A lower bound worked in full for nitroacetylene (C₂HNO₂) with N–O1 at 2.1 Å, (4e, 4o)

The model geometry is planar C2v, with these bond lengths in Å: C1–C2 1.20; C2–N 1.39; each N–O 1.21; C1–H 1.05. Angles: C2–C1–H 180°, C1–C2–N 180°, O1–N–C2 117°. From there N–O1 is set to 2.1 Å, the pieces moving rigidly. H is the Coulomb Hamiltonian of 4 electrons in the 4 natural orbitals of a ¹A′ CASSCF/6-31G solution, with 16 inner orbitals (14 a′, 2 a″) kept full.

Orbitals (Cs labels; main atomic weights):
1 (a′): mixed; O1 2p 52%, O2 2p 37%
2 (a″): mixed π; O1 2p 54%, N 2p 28%
3 (a″): π*(N–O); O1 2p 46%, N 2p 33%
4 (a′): σ*(N–O1); O1 2p 46%, O2 2p 27%

With E_pq = Σ_σ a†_pσ a_qσ, and leaving out the constant energy of the nuclei and inner orbitals, H = Σ h_pq E_pq + ½ Σ (pq|rs)(E_pq E_rs − δ_qr E_ps). The integrals below, rounded to whole millihartrees (mEh), define this finite model, whose lower bounds say nothing about the continuum. Those not related to them by permutation symmetry are zero.
h₁₁ = −1670, h₂₂ = −1592, h₃₃ = −1539, h₄₄ = −1578, h₁₄ = −189, h₂₃ = −237
(11|11) = 464, (22|22) = 446, (33|33) = 447, (44|44) = 486, (11|22) = 409, (11|33) = 406, (11|44) = 469, (22|33) = 444, (22|44) = 428, (33|44) = 427
(12|12) = 16, (13|13) = 14, (14|14) = 244, (23|23) = 231, (24|24) = 18, (34|34) = 19
(11|14) = 53, (11|23) = 62, (12|13) = 6, (12|24) = 6, (12|34) = 16, (13|24) = 15, (13|34) = 4, (14|22) = 80, (14|23) = 197, (14|33) = 61, (14|44) = 66, (22|23) = 87, (23|33) = 63, (23|44) = 63, (24|34) = 4

Enclose its lowest singlet energy E by a trial state and a certificate short enough to check.

Energy bounds are rounded outwards (lower ones down, upper ones up), and floors on eigenvalues and the certificate's constant are rounded down. Gaps come from the printed energies.

The determinant Φ with occupations |2200⟩ has E₀ = 2h₁₁ + 2h₂₂ + (11|11) + (22|22) + 4(11|22) − 2(12|12) = −4010. These orthogonal functions have its spin:
E₃₂²Φ/2, with coupling to Φ (23|23) = 231, lies −2h₂₂ + 2h₃₃ − (22|22) + (33|33) − 4(11|22) + 4(11|33) + 2(12|12) − 2(13|13) = 99 above it
E₄₁²Φ/2, with coupling to Φ (14|14) = 244, lies −2h₁₁ + 2h₄₄ − (11|11) + (44|44) − 4(11|22) + 4(22|44) + 2(12|12) − 2(24|24) = 278 above it
E₃₁²E₄₂²Φ/4, with coupling to Φ 0
E₃₁E₄₂Φ, with squared norm 4 and coupling to Φ 4(13|24) − 2(14|23) = −334
On Φ and these, H − E₀ has the lower triangle [0; 231, 99; 244, 0, 278; 0, 244, 231, 379; −334, −426, −426, −334, −36]. The coefficients 1, −0.95, −0.69, 0.47, −0.16 give E ≤ −4010 − 905.287/2.7019 ≤ −4345.05. Full CI, which is numerically exact, gives E ≤ −4361.524, so the correlation energy E₀ − E is 351.524 mEh.

On 4 electrons, H is a sum over pairs of K = (h + h′)/3 + v, where h and h′ act on the pair's two electrons and v is their repulsion. A singlet has on average 3 singlet and 3 triplet pairs. Each costs at least K's lowest eigenvalue for its spin (the D condition). The normalized pair 11 has 2×(−1670)/3 + 464 = −649.3, and 12 has (−1670 − 1592)/3 + 409 ± 16. Here are K's blocks, as rounded lower triangles, each with a floor on its eigenvalues that was proved by exact elimination.
Singlet 11, 14, 22, 23, 33, 44: [−649.3; −14.1, −369.7; 16.0, 8.5, −615.3; 8.5, 31.0, 11.3, −368.7; 14.0, 5.7, 231.0, −22.6, −579.0; 244.0, 4.2, 18.0, 5.7, 19.0, −566.0] ≥ −855.7
Singlet 12, 13, 24, 34: [−662.3; −11.0, −649.7; 23.0, 213.0, −610.7; 212.0, 2.0, −12.0, −593.0] ≥ −867.8
Triplet 12, 13, 24, 34: [−694.3; −23.0, −677.7; −11.0, −181.0, −646.7; −182.0, 6.0, −20.0, −631.0] ≥ −870.4
Triplet 14, 23: [−857.7; 1.0, −830.7] ≥ −857.8
So E ≥ −3×867.8 − 3×870.4 = −5214.6, a gap of 243% of the correlation energy.

Holes give the Q condition. The full shell has the Fock elements F₁₁ = −1670 + 464 + 2×409 − 16 + 2×406 − 14 + 2×469 − 244 = 1088, F₂₂ = −1592 + 446 + 2×409 − 16 + 2×444 − 231 + 2×428 − 18 = 1151, F₃₃ = −1539 + 447 + 2×406 − 14 + 2×444 − 231 + 2×427 − 19 = 1198, F₄₄ = −1578 + 486 + 2×469 − 244 + 2×428 − 18 + 2×427 − 19 = 1275, F₁₄ = 202 and F₂₃ = 153, and the energy tr(h + F) = −1667. Its 4 holes have −F for h and the same repulsion, and form 3 singlet and 3 triplet pairs.
Singlet 11, 14, 22, 23, 33, 44: [−261.3; −20.3, −74.7; 16.0, 8.5, −321.3; 8.5, 31.0, 50.9, −108.0; 14.0, 5.7, 231.0, 17.0, −351.7; 244.0, −1.9, 18.0, 5.7, 19.0, −364.0] ≥ −569.5
Singlet 12, 13, 24, 34: [−321.3; 17.0, −342.0; 18.7, 213.0, −362.7; 212.0, −2.3, 16.0, −378.3] ≥ −573.7
Triplet 12, 13, 24, 34: [−353.3; 5.0, −370.0; −6.7, −181.0, −398.7; −182.0, 10.3, 8.0, −416.3] ≥ −577.0
Triplet 14, 23: [−562.7; 1.0, −570.0] ≥ −570.2
So E ≥ −1667 − 3×573.7 − 3×577.0 = −5119.1, a gap of 216%.

Subtracting squares first does better. Let γ_pq = ⟨E_pq⟩ and Γ_pq,rs = Σ_στ ⟨a†_pσ a†_qτ a_sτ a_rσ⟩ = Γ_qp,sr = Γ_rs,pq in a real state, so that ⟨H⟩ = Σ h_pq γ_pq + ½ Σ (pr|qs) Γ_pq,rs. ‖B‖² is ⟨B†B⟩ summed over any spin components, and P†_pq = a†_p↑a†_q↓ + a†_q↑a†_p↓ (one term if p = q).
s₁ = ‖E₁₄ + 0.72E₂₃ + 0.68E₃₂ + 0.62E₄₁‖² = 0.3844γ₁₁ + 0.4624γ₂₂ + 0.5184γ₃₃ + γ₄₄ + 1.3844Γ₁₄,₄₁ + 0.9808Γ₂₃,₃₂ + 1.24Γ₁₁,₄₄ + 2.2528Γ₁₂,₄₃ + 2.2832Γ₁₃,₄₂ + 0.9792Γ₂₂,₃₃
s₂ = ‖P†₂₂ + 0.72P†₂₃ + 0.58P†₃₃ + 0.15P†₁₁‖² = 2.3957 − 0.0225γ₁₁ − 1.5184γ₂₂ − 0.8548γ₃₃ − 2.2752γ₂₃ + 0.01125Γ₁₁,₁₁ + 0.5Γ₂₂,₂₂ + 0.5184Γ₂₃,₂₃ + 0.5184Γ₂₃,₃₂ + 0.1682Γ₃₃,₃₃ + 0.15Γ₁₁,₂₂ + 0.216Γ₁₁,₂₃ + 0.087Γ₁₁,₃₃ + 1.44Γ₂₂,₂₃ + 0.58Γ₂₂,₃₃ + 0.8352Γ₂₃,₃₃
s₃ = ‖P†₁₁ + 0.57P†₄₄ − 0.55P†₁₄‖² = 1.9299 − 1.3025γ₁₁ − 0.6274γ₄₄ + 1.727γ₁₄ + 0.5Γ₁₁,₁₁ + 0.3025Γ₁₄,₁₄ + 0.3025Γ₁₄,₄₁ + 0.16245Γ₄₄,₄₄ − 1.1Γ₁₁,₁₄ + 0.57Γ₁₁,₄₄ − 0.627Γ₁₄,₄₄
s₄ = ‖P†₁₂ + 0.96P†₁₃ + 0.84P†₂₄ + 0.67P†₃₄‖² = 6.1522 − 1.9216γ₁₁ − 1.7056γ₂₂ − 1.3705γ₃₃ − 1.1545γ₄₄ − 2.9664γ₁₄ − 3.0456γ₂₃ + Γ₁₂,₁₂ + Γ₁₂,₂₁ + 0.9216Γ₁₃,₁₃ + 0.9216Γ₁₃,₃₁ + 0.7056Γ₂₄,₂₄ + 0.7056Γ₂₄,₄₂ + 0.4489Γ₃₄,₃₄ + 0.4489Γ₃₄,₄₃ + 1.92Γ₁₂,₁₃ + 1.68Γ₁₂,₂₄ + 1.92Γ₁₂,₃₁ + 1.34Γ₁₂,₃₄ + 1.68Γ₁₂,₄₂ + 1.34Γ₁₂,₄₃ + 1.6128Γ₁₃,₂₄ + 1.2864Γ₁₃,₃₄ + 1.6128Γ₁₃,₄₂ + 1.2864Γ₁₃,₄₃ + 1.1256Γ₂₄,₃₄ + 1.1256Γ₂₄,₄₃
s₅ = ‖E₁₄ + 0.61E₄₁ − 0.51E₃₃ + 0.21E₂₂‖² = 0.3721γ₁₁ + 0.0441γ₂₂ + 0.2601γ₃₃ + γ₄₄ + 1.3721Γ₁₄,₄₁ + 0.0441Γ₂₂,₂₂ − 0.2142Γ₂₃,₂₃ + 0.2601Γ₃₃,₃₃ + 1.22Γ₁₁,₄₄ + 0.6762Γ₁₂,₄₂ − 1.6422Γ₁₃,₄₃
s₆ = ‖P†₁₃ − 0.96P†₁₂ − 0.43P†₃₄ + 0.34P†₂₄‖² = 4.4442 − 1.9216γ₁₁ − 1.0372γ₂₂ − 1.1849γ₃₃ − 0.3005γ₄₄ + 1.5128γ₁₄ + 2.2124γ₂₃ + 0.9216Γ₁₂,₁₂ + 0.9216Γ₁₂,₂₁ + Γ₁₃,₁₃ + Γ₁₃,₃₁ + 0.1156Γ₂₄,₂₄ + 0.1156Γ₂₄,₄₂ + 0.1849Γ₃₄,₃₄ + 0.1849Γ₃₄,₄₃ − 1.92Γ₁₂,₁₃ − 0.6528Γ₁₂,₂₄ − 1.92Γ₁₂,₃₁ + 0.8256Γ₁₂,₃₄ − 0.6528Γ₁₂,₄₂ + 0.8256Γ₁₂,₄₃ + 0.68Γ₁₃,₂₄ − 0.86Γ₁₃,₃₄ + 0.68Γ₁₃,₄₂ − 0.86Γ₁₃,₄₃ − 0.2924Γ₂₄,₃₄ − 0.2924Γ₂₄,₄₃

In ⟨H⟩ − 160.3s₁ − 45.6s₂ − 36.3s₃ − 9.5s₄ − 12s₅ − s₆, these coefficients change:
constant: −2.3957×45.6 − 1.9299×36.3 − 6.1522×9.5 − 4.4442×1 ≥ −242.19
γ₁₁: −1670 − 0.3844×160.3 + 0.0225×45.6 + 1.3025×36.3 + 1.9216×9.5 − 0.3721×12 + 1.9216×1 ≈ −1667.6
γ₂₂: −1592 − 0.4624×160.3 + 1.5184×45.6 + 1.7056×9.5 − 0.0441×12 + 1.0372×1 ≈ −1580.17
γ₃₃: −1539 − 0.5184×160.3 + 0.8548×45.6 + 1.3705×9.5 − 0.2601×12 + 1.1849×1 ≈ −1572.04
γ₄₄: −1578 − 160.3 + 0.6274×36.3 + 1.1545×9.5 − 12 + 0.3005×1 ≈ −1716.26
γ₁₄: −378 − 1.727×36.3 + 2.9664×9.5 − 1.5128×1 ≈ −414.02
γ₂₃: −474 + 2.2752×45.6 + 3.0456×9.5 − 2.2124×1 ≈ −343.53
Γ₁₁,₁₁: 232 − 0.01125×45.6 − 0.5×36.3 ≈ 213.34
Γ₁₂,₁₂: 409 − 9.5 − 0.9216×1 ≈ 398.58
Γ₁₂,₂₁: 16 − 9.5 − 0.9216×1 ≈ 5.58
Γ₁₃,₁₃: 406 − 0.9216×9.5 − 1 ≈ 396.24
Γ₁₃,₃₁: 14 − 0.9216×9.5 − 1 ≈ 4.24
Γ₁₄,₁₄: 469 − 0.3025×36.3 ≈ 458.02
Γ₁₄,₄₁: 244 − 1.3844×160.3 − 0.3025×36.3 − 1.3721×12 ≈ −5.37
Γ₂₂,₂₂: 223 − 0.5×45.6 − 0.0441×12 ≈ 199.67
Γ₂₃,₂₃: 444 − 0.5184×45.6 + 0.2142×12 ≈ 422.93
Γ₂₃,₃₂: 231 − 0.9808×160.3 − 0.5184×45.6 ≈ 50.14
Γ₂₄,₂₄: 428 − 0.7056×9.5 − 0.1156×1 ≈ 421.18
Γ₂₄,₄₂: 18 − 0.7056×9.5 − 0.1156×1 ≈ 11.18
Γ₃₃,₃₃: 223.5 − 0.1682×45.6 − 0.2601×12 ≈ 212.71
Γ₃₄,₃₄: 427 − 0.4489×9.5 − 0.1849×1 ≈ 422.55
Γ₃₄,₄₃: 19 − 0.4489×9.5 − 0.1849×1 ≈ 14.55
Γ₄₄,₄₄: 243 − 0.16245×36.3 ≈ 237.1
Γ₁₁,₁₄: 106 + 1.1×36.3 = 145.93
Γ₁₁,₂₂: 16 − 0.15×45.6 = 9.16
Γ₁₁,₂₃: 12 − 0.216×45.6 ≈ 2.15
Γ₁₁,₃₃: 14 − 0.087×45.6 ≈ 10.03
Γ₁₁,₄₄: 244 − 1.24×160.3 − 0.57×36.3 − 1.22×12 ≈ 9.9
Γ₁₂,₁₃: 124 − 1.92×9.5 + 1.92×1 = 107.68
Γ₁₂,₂₄: 12 − 1.68×9.5 + 0.6528×1 ≈ −3.31
Γ₁₂,₃₁: 12 − 1.92×9.5 + 1.92×1 = −4.32
Γ₁₂,₃₄: 30 − 1.34×9.5 − 0.8256×1 ≈ 16.44
Γ₁₂,₄₂: 160 − 1.68×9.5 − 0.6762×12 + 0.6528×1 ≈ 136.58
Γ₁₂,₄₃: 394 − 2.2528×160.3 − 1.34×9.5 − 0.8256×1 ≈ 19.32
Γ₁₃,₂₄: 32 − 1.6128×9.5 − 0.68×1 ≈ 16
Γ₁₃,₃₄: 8 − 1.2864×9.5 + 0.86×1 ≈ −3.36
Γ₁₃,₄₂: 394 − 2.2832×160.3 − 1.6128×9.5 − 0.68×1 ≈ 12
Γ₁₃,₄₃: 122 − 1.2864×9.5 + 1.6422×12 + 0.86×1 ≈ 130.35
Γ₁₄,₄₄: 132 + 0.627×36.3 ≈ 154.76
Γ₂₂,₂₃: 174 − 1.44×45.6 ≈ 108.34
Γ₂₂,₃₃: 231 − 0.9792×160.3 − 0.58×45.6 ≈ 47.59
Γ₂₃,₃₃: 126 − 0.8352×45.6 ≈ 87.91
Γ₂₄,₃₄: 126 − 1.1256×9.5 + 0.2924×1 ≈ 115.6
Γ₂₄,₄₃: 8 − 1.1256×9.5 + 0.2924×1 ≈ −2.4
Sharing each, unrounded, among its equal moments gives new integrals, and a new K.
Singlet 11, 14, 22, 23, 33, 44: [−685.06; 5.60, −675.30; 9.16, 8.49, −654.11; 1.52, 31.00, −4.37, −577.67; 10.03, 5.66, 47.59, −18.81, −622.61; 9.90, 11.85, 18.00, 5.66, 19.00, −669.97] ≥ −689.99
Singlet 12, 13, 24, 34: [−678.43; −5.58, −679.39; −2.37, 14.00, −666.45; 17.88, −5.51, −0.66, −659.00] ≥ −689.98
Triplet 12, 13, 24, 34: [−689.59; −1.26, −687.88; −0.94, 2.00, −688.81; −1.44, 2.15, 1.74, −688.10] ≥ −690.51
Triplet 14, 23: [−664.57; 1.00, −677.94] ≥ −678.02
So E ≥ −242.19 − 3×689.99 − 3×690.51 = −4383.69, a gap of 6.3%, and with the short trial state −4383.69 ≤ E ≤ −4345.05.

What each square buys, with the weights optimized afresh each time:
square | E ≥ with those up to it | E ≥ with all but it
s₁ | −4520.9 | −5080
s₂ | −4463.5 | −4470.9
s₃ | −4433.9 | −4440.6
s₄ | −4408.5 | −4410.4
s₅ | −4384.5 | −4408.5
s₆ | −4383.4 | −4384.5

A semidefinite program over all squares of aa, a†a† and a†a (DQG) certifies −4365.85 (a gap of 1.2%, in 0.02 s). Adding T1 and T2′, the sums of two squares of cubic operators whose three-electron terms cancel, gives −4361.960 (a gap of 0.12%, in 0.04 s).